Two spin-½ fermions in a harmonic trap with a barrier, in one dimension

Two spin-½ fermions (ħ = m = 1) move in the continuum on the whole line, in the potential v(x) = 0.25x² + exp(−(x − 1)²/0.25). They have the Rydberg-dressed repulsion w(r) = 2/[1 + (r/2)⁶]. E is the lowest singlet, and E′ the lowest triplet.

Bounds, including those on orbital energies, are rounded outwards (lower ones down, upper ones up). Tabulated gaps come from the printed numbers.

Cutting the line at ±6 with Neumann conditions can only lower E, and v ≥ 9.000 outside. With one or two particles out there, their repulsion dropped and the rest bounded as below, the energy is at least 0.500 + 9.000 = 9.500 or 2 × 9.000 = 18.000. So a lower bound for |x| < 6 holds on the whole line, up to 9.500.

Inside the cuts, orbitals 1 to 5 have energies of at least 0.500, 1.318, 1.842, 2.583, 3.281. Dropping w gives E ≥ 2 × 0.500 = 1.000.

A preliminary trial state gives E ≤ 2.51. Bazley's inequality w ≥ P[P(w + c)⁻¹P]⁻¹P − c holds for any projection P and shift c > 0. If P keeps the orbital products with energy under the cutoff 2.51 + c, all others stay at or above 2.51, and a finite matrix gives the bound. For the orbitals (1,1) alone, ⟨w⟩ ≈ 1.819 would become 1/0.4604 − 0.5 ≈ 1.672 at c = 0.5. The cutoff 3.01 keeps (1,1), (1,2), (1,3) and (2,2), where 1/(w + 0.5) ≈ [[0.460, −0.027, −0.119, −0.115], [−0.027, 0.544, 0.158, 0.081], [−0.119, 0.158, 0.867, 0.319], [−0.115, 0.081, 0.319, 0.843]]. From unrounded entries and orbital energies, H becomes [[2.790, 0.014, 0.229, 0.225], [0.014, 3.265, −0.331, −0.060], [0.229, −0.331, 3.263, −0.475], [0.225, −0.060, −0.475, 3.541]], which gives 2.468. The best trial state's main configurations in the first eight orbitals have these uncertified weights.
orbitals | energy | in that matrix's lowest state | in the best trial state
(1,1) | 2 × 0.500 = 1.000 | 0.4662 | 0.5069
(1,3) | 0.500 + 1.842 = 2.342 | 0.3005 | 0.2647
(2,2) | 2 × 1.318 = 2.636 | 0.1605 | 0.1398
(1,2) | 0.500 + 1.318 = 1.818 | 0.0728 | 0.0699
(3,3) | 2 × 1.842 = 3.684 | left out | 0.0063
(1,5) | 0.500 + 3.281 = 3.781 | left out | 0.0035
(2,4) | 1.318 + 2.583 = 3.901 | left out | 0.0031
all others | – | under 0.0005 | 0.0058

Rayleigh–Ritz with walls at ±6 gives upper bounds, and gaps are relative to w's effect, 1.50.
c | cutoff | Neumann states | lower | upper | gap | time
0.5 | 3.01 | 4 | 2.468 | 2.542 | 4.9% | 20 ms
2 | 4.51 | 11 | 2.498 | 2.512 | 0.93% | 20 ms
5 | 7.51 | 30 | 2.50214 | 2.50274 | 0.040% | 30 ms
10 | 12.51 | 80 | 2.50229 | 2.50241 | 0.0080% | 30 ms
30 | 32.51 | 324 | 2.5023180 | 2.5023204 | 0.00016% | 0.096 s
So 2.5023180 ≤ E ≤ 2.5023204. Even without w, the enclosures of the orbital energies would leave a gap of 1.3×10⁻⁶. The trial state has ⟨w⟩ ≈ 0.806 and largest natural occupations 1.621, 0.364, 0.011, 0.003.

The same method encloses the other state.
state | bound without w (inside the cuts) | main orbitals and weight | lower | upper | minus E
lowest triplet | 1.818 | (1,2), 69% | 2.5916463 | 2.5916486 | [0.0893259, 0.0893306]

Other repulsions give:
w | E | E′ − E
0.2/[1 + (r/2)⁶] | [1.18194, 1.18195] | [0.74988, 0.74990]
0.5/[1 + (r/2)⁶] | [1.44830, 1.44831] | [0.63702, 0.63704]
1/[1 + (r/2)⁶] | [1.87099, 1.87100] | [0.42822, 0.42824]
3/[1 + (r/2)⁶] | [2.75995, 2.75996] | [0.01358, 0.01360]